A strict-correlation bound on the ground state of three electrons hopping on 10 sites of a face-centred cubic lattice

A finite lattice model has three spin-½ electrons, at most two per site. With coordinates in units of 1/√2, the sites are A (0,3,0), B (2,2,1), C (1,3,1), D (3,0,2), E (2,1,2), F (4,1,2), G (3,2,2), H (2,3,2), J (3,1,3), K (2,2,3). The screened pair energy 120 exp(−r/2)/r is rounded to w = 73, 42, 29, 22, 18, 14, 12, 7, 6 at squared distances r² = 1, 2, 3, 4, 5, 6, 7, 11, 12. A pair on one site has w = 110. A uniform field, adding 7 per unit of the first coordinate, gives the rounded site energies v = A 0, B 14, C 7, D 21, E 14, F 28, G 21, H 14, J 21, K 14. With n_i counting the particles on site i, the Hamiltonian is Ĥ = T + Σ v_i n_i + W, where W is the total repulsion and T hops with amplitude −t = −30 along the bonds AC, BC, BE, BG, BH, CH, DE, DF, DJ, EG, EJ, EK, FG, FJ, GH, GJ, GK, HK, JK. E₀ is its lowest eigenvalue.

Bounds are rounded outwards (lower ones down, upper ones up). Gaps come from the printed numbers.

The pair energies are
    A   B   C   D   E   F   G   H   J   K
A 110  29  73   7  14   6  12  22   7  12
B     110  73  29  73  29  73  73  29  42
C         110  12  29  12  29  73  14  29
D             110  73  73  42  18  73  29
E                 110  42  73  42  73  73
F                     110  73  22  73  29
G                         110  73  73  73
H                             110  29  73
J                                 110  73
K                                     110

Upper bounds. Without hopping, the best configuration (list of occupied sites) is ADH, with repulsion 7 + 22 + 18 = 47 and site energy 35, so E₀ ≤ 82. A trial vector from diagonalizing 450 states of least |S_z| gives E₀ ≤ −152.01, with ⟨n⟩ = A 0.62, B 0.17, C 0.32, D 0.21, E 0.32, F 0.19, G 0.36, H 0.18, J 0.37, K 0.27 (rounding makes them total 3.01). Gaps are relative to the 234.01 that hopping gains.

Lower bounds. For any potential u, Ĥ = (T + Σ (v_i + u_i) n_i) + (W − Σ u_i n_i). The first part describes free fermions, and is at least the sum of its lowest filled levels, which are rounded down here. The second is classical, and is at least its minimum over the 210 configurations.
1. Take u = 0. The filled levels sum to −2·112.67 − 50.89 = −276.23. The classical minimum is 47, at ADH (tied with AFK). So E₀ ≥ −229.23 (gap 33%).
2. Take u = −v, which leaves bare hopping. The filled levels sum to −2·130.25 − 64.48 = −324.98. The classical minimum is 47 + 35 = 82, at ADH. So E₀ ≥ −242.98 (gap 39%).
3. Take the mean field of the trial occupations, Σ_{j≠i} w_ij ⟨n_j⟩ + 55⟨n_i⟩, rounded and shifted: u = (0, 63, 42, 31, 68, 33, 71, 53, 54, 56). The filled levels sum to −2·55.83 − 18.93 = −130.59. The classical minimum is 83 − 144 = −61, at CDG (tied with CFK). So E₀ ≥ −191.59 (gap 17%).
4. Maximize over u, which is Kohn–Sham theory with the strictly correlated functional, and round: u = (0, 61, 31, 28, 75, 28, 75, 54, 55, 62). The filled levels sum to −2·54.65 − 21.83 = −131.13. The classical minimum is 65 − 116 = −51, at ABJ (tied with 10 others). So E₀ ≥ −182.13 (gap 13%).

Before u is rounded, mixtures of the free ground states and of the classical minima share one density, A 0.54, B 0.21, C 0.39, D 0.24, E 0.28, F 0.22, G 0.32, H 0.23, J 0.35, K 0.23 (uncertified; rounding makes them total 3.01). The determinant of the filled levels is itself a trial state, with energy at most −144.9. The gap of 30.12 has two sources: the trial vector lies 4.67 above step 4's sum of levels and 25.45 above its classical minimum. Eight of the vector's likeliest configurations are
configuration | repulsion W | Σu | W − Σu above its minimum | probability
AGJ | 12 + 7 + 73 = 92 | 130 | 13 | 0.042
AEG | 14 + 12 + 73 = 99 | 150 | 0 | 0.039
AEJ | 14 + 7 + 73 = 94 | 130 | 15 | 0.035
AGK | 12 + 12 + 73 = 97 | 137 | 11 | 0.030
AJK | 7 + 12 + 73 = 92 | 117 | 26 | 0.029
AEK | 14 + 12 + 73 = 99 | 137 | 13 | 0.027
ADG | 7 + 12 + 42 = 61 | 103 | 9 | 0.025
AHJ | 22 + 7 + 29 = 58 | 109 | 0 | 0.024

Changing the hopping, with u optimized anew and each gap relative to that hopping's gain:
t | E₀ ≥, with u = 0 | E₀ ≥, best u | E₀ ≤ | gap
2 | 51.6 | 76.22 | 78.68 | 74%
5 | 33.4 | 54.94 | 66.41 | 74%
15 | −68.4 | −34.94 | −10.45 | 26%
30 | −229.3 | −182.13 | −152.01 | 13%
50 | −445.3 | −388.74 | −355.39 | 7.6%
200 | −2069.5 | −2004.08 | −1965.04 | 1.9%